Building Bazley's bound for ¹A₁′, ³E₁′ and ¹E₁′ in H₆⁴⁺ (centred pentagon, R = 3 bohr)

Two electrons move in the continuum around fixed nuclei: H(2), H(3), H(4), H(5) and H(6) go round a regular pentagon, at a distance R from H(1) at its centre, where R = 3. In atomic units Ĥ = h₁ + h₂ + 1/r₁₂, with h = −∇²/2 − 1/r_H(1) − 1/r_H(2) − 1/r_H(3) − 1/r_H(4) − 1/r_H(5) − 1/r_H(6). Energies omit the nuclear repulsion, 5·1/3 + 5·1/3.527 + 5·1/5.706 ≈ 3.961. The point group is D5h, with H(1) at (0, 0, 0) and H(2) at (3.00, 0, 0) and the others placed by symmetry. In each of the sectors ¹A₁′ (totally symmetric), ³E₁′ (transforming like x) and ¹E₁′, the levels are E₀ ≤ E₁ ≤ …, with each multiplet counted once. Which configurations carry the lower bound on E₀?

Bounds are rounded outwards (lower ones down, upper ones up). Gaps and percentages come from the printed numbers.

The states of h below −0.8 are counted by the eigenvalues above 1 of its Birman–Schwinger kernel. Expanding that in 1224 Sturmians, with a bound on the rest, shows that eigenvalue number 26 is at most 0.983, so there are only 25: 4×a₁′ + 4×e₁′ + 3×e₂′ + 3×a₂″ + e₁″ + e₂″. Gaussian orbitals |i⟩ approximate those, and e₁″ + e₁′ + e₂′ + a₁′ more, marked °, allow for correlation. Bounds on their residuals prove h ≥ Σ eᵢ|i⟩⟨i| − 0.8(1 − P), where P projects on all 32. These are the main ones used below, with their radius about the centre of charge, their mean inverse distance from each kind of centre (which shows where they sit) and their e:

orbital | √⟨r²⟩ | ⟨1/r_H(1)⟩ | ⟨1/r_H(2)⟩ | e
1a₁′ | 1.77 | 0.96 | 0.35 | −2.1876
1e₁′ | 2.87 | 0.41 | 0.40 | −1.8301
2a₁′ | 2.96 | 0.63 | 0.39 | −1.6710
1e₂′ | 3.21 | 0.34 | 0.43 | −1.6209
1a₂″ | 2.7 | 0.46 | 0.29 | −1.4478
1e₁″ | 3.5 | 0.33 | 0.28 | −1.1775
2e₁′ | 3.5 | 0.44 | 0.32 | −1.1485
2e₂′ | 3.7 | 0.30 | 0.31 | −1.1364
3a₁′ | 3.5 | 0.37 | 0.26 | −1.1293
5e₁′° | 4.1 | 0.40 | 0.34 | −0.6821

Without repulsion a configuration has its bare energy, the sum of its e. A state with an electron outside P is only known to lie above −2.1876 − 0.8 = −2.9876, a ceiling on every bound from these orbitals. Bazley's projection restores part of the repulsion: by Cauchy–Schwarz, 1/r₁₂ is at least the operator that is (Q r₁₂ Q)⁻¹ on a set Q of configurations and 0 elsewhere, so that replacement lowers every level. A bound is set either by an eigenvalue of the matrix inside Q or by something left outside. Q starts from the lowest configuration. Each later step adds the lowest one outside if that holds the bound down, and otherwise the one that gains most at that step. The first few give a certificate: with their bare energies D on a diagonal and a rounded matrix M ≥ Q r₁₂ Q, completing squares in D + M⁻¹ − x leaves as many negative ones as there are eigenvalues below x. That is done with the exact M⁻¹ and shown rounded, without terms under 0.0005, and rounding M and x can leave it a little below the table's row for the same configurations. The conclusions use each table's last row, and not these short certificates.

¹A₁′ has 5·6/2 (a₁′⊗a₁′) + 5·6/2 (e₁′⊗e₁′) + 4·5/2 (e₂′⊗e₂′) + 3·4/2 (a₂″⊗a₂″) + 2·3/2 (e₁″⊗e₁″) + 1·2/2 (e₂″⊗e₂″) = 50 configurations. From above, 128 correlated Gaussians give −3.8926, which leaves 0.4826 to recover from bare (1a₁′)².

added to Q | its bare energy | bound set by | E₀ ≥ | recovered
(1a₁′)² | −2.1876 − 2.1876 = −4.3752 | Q's matrix | −3.9323 | 91.8%
(1e₁′)² | −1.8301 − 1.8301 = −3.6602 | Q's matrix | −3.9249 | 93.3%
1a₁′ 2a₁′ | −2.1876 − 1.6710 = −3.8586 | Q's matrix | −3.9193 | 94.5%
1e₁′ 2e₁′ | −1.8301 − 1.1485 = −2.9786 | Q's matrix | −3.9163 | 95.1%
1a₁′ 3a₁′ | −2.1876 − 1.1293 = −3.3169 | Q's matrix | −3.9142 | 95.5%
(1a₂″)² | −1.4478 − 1.4478 = −2.8956 | Q's matrix | −3.9127 | 95.8%
(2a₁′)² | −1.6710 − 1.6710 = −3.3420 | Q's matrix | −3.9117 | 96.0%
all 50 |  | Q's matrix | −3.9049 | 97.5%

For the first three, with x = −3.923:

rows of M | rows of M⁻¹, to four decimals | diagonal of D + M⁻¹ − x
2.27  −0.52  0.80 | 0.4912  0.0413  −0.1169 | 0.0390
−0.52  3.61  −0.91 | 0.0413  0.3031  0.0799 | 0.5659
0.80  −0.91  3.04 | −0.1169  0.0799  0.3836 | 0.4480

The quadratic form is about 0.566(v₂ + 0.073v₁ + 0.141v₃)² + 0.437(v₃ − 0.281v₁)² + 0.0015v₁². Outside Q nothing is below (2a₁′)² at −3.3420, so E₀ ≥ −3.923, against the table's −3.9193.

³E₁′ has 5·5 (a₁′⊗e₁′) + 5·4 (e₁′⊗e₂′) + 4·3/2 (e₂′⊗e₂′) + 3·2 (a₂″⊗e₁″) + 2·1 (e₁″⊗e₂″) = 59 configurations. From above, 128 correlated Gaussians give −3.7124, which leaves 0.3053 to recover from bare 1a₁′ 1e₁′.

added to Q | its bare energy | bound set by | E₀ ≥ | recovered
1a₁′ 1e₁′ | −2.1876 − 1.8301 = −4.0177 | Q's matrix | −3.7334 | 93.1%
1e₁′ 2a₁′ | −1.8301 − 1.6710 = −3.5011 | Q's matrix | −3.7271 | 95.2%
1a₁′ 2e₁′ | −2.1876 − 1.1485 = −3.3361 | Q's matrix | −3.7237 | 96.3%
1e₁′ 1e₂′ | −1.8301 − 1.6209 = −3.4510 | Q's matrix | −3.7217 | 97.0%
2a₁′ 2e₁′ | −1.6710 − 1.1485 = −2.8195 | Q's matrix | −3.7200 | 97.5%
1e₂′ 2e₁′ | −1.6209 − 1.1485 = −2.7694 | Q's matrix | −3.7192 | 97.8%
1a₂″ 1e₁″ | −1.4478 − 1.1775 = −2.6253 | Q's matrix | −3.7188 | 97.9%
all 59 |  | Q's matrix | −3.7163 | 98.7%

For the first three, with x = −3.726:

rows of M | rows of M⁻¹, to four decimals | diagonal of D + M⁻¹ − x
3.53  −0.82  −0.52 | 0.3019  0.0545  0.0404 | 0.0102
−0.82  4.39  0.21 | 0.0545  0.2383  −0.0060 | 0.4632
−0.52  0.21  3.60 | 0.0404  −0.0060  0.2840 | 0.6739

The quadratic form is about 0.674(v₃ + 0.060v₁ − 0.009v₂)² + 0.463(v₂ + 0.118v₁)² + 0.0013v₁². Outside Q nothing is below 1e₁′ 1e₂′ at −3.4510, so E₀ ≥ −3.726, against the table's −3.7237.

¹E₁′ has 5·5 (a₁′⊗e₁′) + 5·4 (e₁′⊗e₂′) + 4·5/2 (e₂′⊗e₂′) + 3·2 (a₂″⊗e₁″) + 2·1 (e₁″⊗e₂″) + 1·2/2 (e₂″⊗e₂″) = 64 configurations. From above, 128 correlated Gaussians give −3.6234, which leaves 0.3943 to recover from bare 1a₁′ 1e₁′.

added to Q | its bare energy | bound set by | E₀ ≥ | recovered
1a₁′ 1e₁′ | −2.1876 − 1.8301 = −4.0177 | Q's matrix | −3.6581 | 91.2%
1a₁′ 2e₁′ | −2.1876 − 1.1485 = −3.3361 | Q's matrix | −3.6468 | 94.1%
1e₁′ 1e₂′ | −1.8301 − 1.6209 = −3.4510 | Q's matrix | −3.6412 | 95.5%
1a₂″ 1e₁″ | −1.4478 − 1.1775 = −2.6253 | Q's matrix | −3.6399 | 95.8%
1a₁′ 5e₁′° | −2.1876 − 0.6821 = −2.8697 | Q's matrix | −3.6388 | 96.1%
1e₂′ 2e₁′ | −1.6209 − 1.1485 = −2.7694 | Q's matrix | −3.6382 | 96.2%
1e₁′ 2e₂′ | −1.8301 − 1.1364 = −2.9665 | Q's matrix | −3.6376 | 96.4%
all 64 |  | Q's matrix | −3.6329 | 97.6%

For the first three, with x = −3.644:

rows of M | rows of M⁻¹, to four decimals | diagonal of D + M⁻¹ − x
2.79  −0.75  −0.64 | 0.3937  0.0802  0.0597 | 0.0200
−0.75  3.49  0.26 | 0.0802  0.3043  −0.0072 | 0.6122
−0.64  0.26  3.87 | 0.0597  −0.0072  0.2688 | 0.4618

The quadratic form is about 0.612(v₂ + 0.131v₁ − 0.012v₃)² + 0.462(v₃ + 0.131v₁)² + 0.0015v₁². Outside Q nothing is below 1e₁′ 2a₁′ at −3.5011, so E₀ ≥ −3.644, against the table's −3.6412.

Taking out of the full Q every configuration with an orbital of one symmetry lowers the bounds by:

orbitals | ¹A₁′ | ³E₁′ | ¹E₁′
a₁′ | 0.4703 (to bare (1a₁′)²) | 0.3014 (to bare 1a₁′ 1e₁′) | 0.3848 (to bare 1a₁′ 1e₁′)
e₁′ | 0.0125 | 0.3014 (to bare 1a₁′ 1e₁′) | 0.3848 (to bare 1a₁′ 1e₁′)
e₂′ | 0.0009 | 0.0039 | 0.0094
a₂″ | 0.0027 | 0.0006 | 0.0021
e₁″ | 0.0005 | 0.0007 | 0.0021
e₂″ | 0.0001 | under 0.0001 | 0.0001

The full bounds took 15 s. In the vector that attains each (uncertified), the slack comes from the projected repulsion and from replacing h by e. Those two parts reach from the unrounded bound up to that vector's own true energy, and so need not add up to the gap to the Gaussians' upper bound. That gap is also given relative to the ionization energy (the ion's ground energy, from a separate trial function, less this level's upper bound: −2.187 + 3.892 = 1.705 for ¹A₁′, −2.187 + 3.712 = 1.525 for ³E₁′, −2.187 + 3.623 = 1.436 for ¹E₁′).

sector | leading weights | true − projected repulsion | ⟨h₁ + h₂⟩ − bare | gap
¹A₁′ | (1a₁′)² 0.879, 1a₁′ 2a₁′ 0.096, (1e₁′)² 0.020 | 0.4172 − 0.4002 = 0.0170 | 0.0008 | 0.0123 (0.72%)
³E₁′ | 1a₁′ 1e₁′ 0.972, 1e₁′ 2a₁′ 0.017, 1e₁′ 1e₂′ 0.0049 | 0.2887 − 0.2851 = 0.0036 | 0.0010 | 0.0039 (0.26%)
¹E₁′ | 1a₁′ 1e₁′ 0.951, 1e₁′ 1e₂′ 0.023, 1a₁′ 2e₁′ 0.021 | 0.3663 − 0.3534 = 0.0129 | 0.0011 | 0.0095 (0.66%)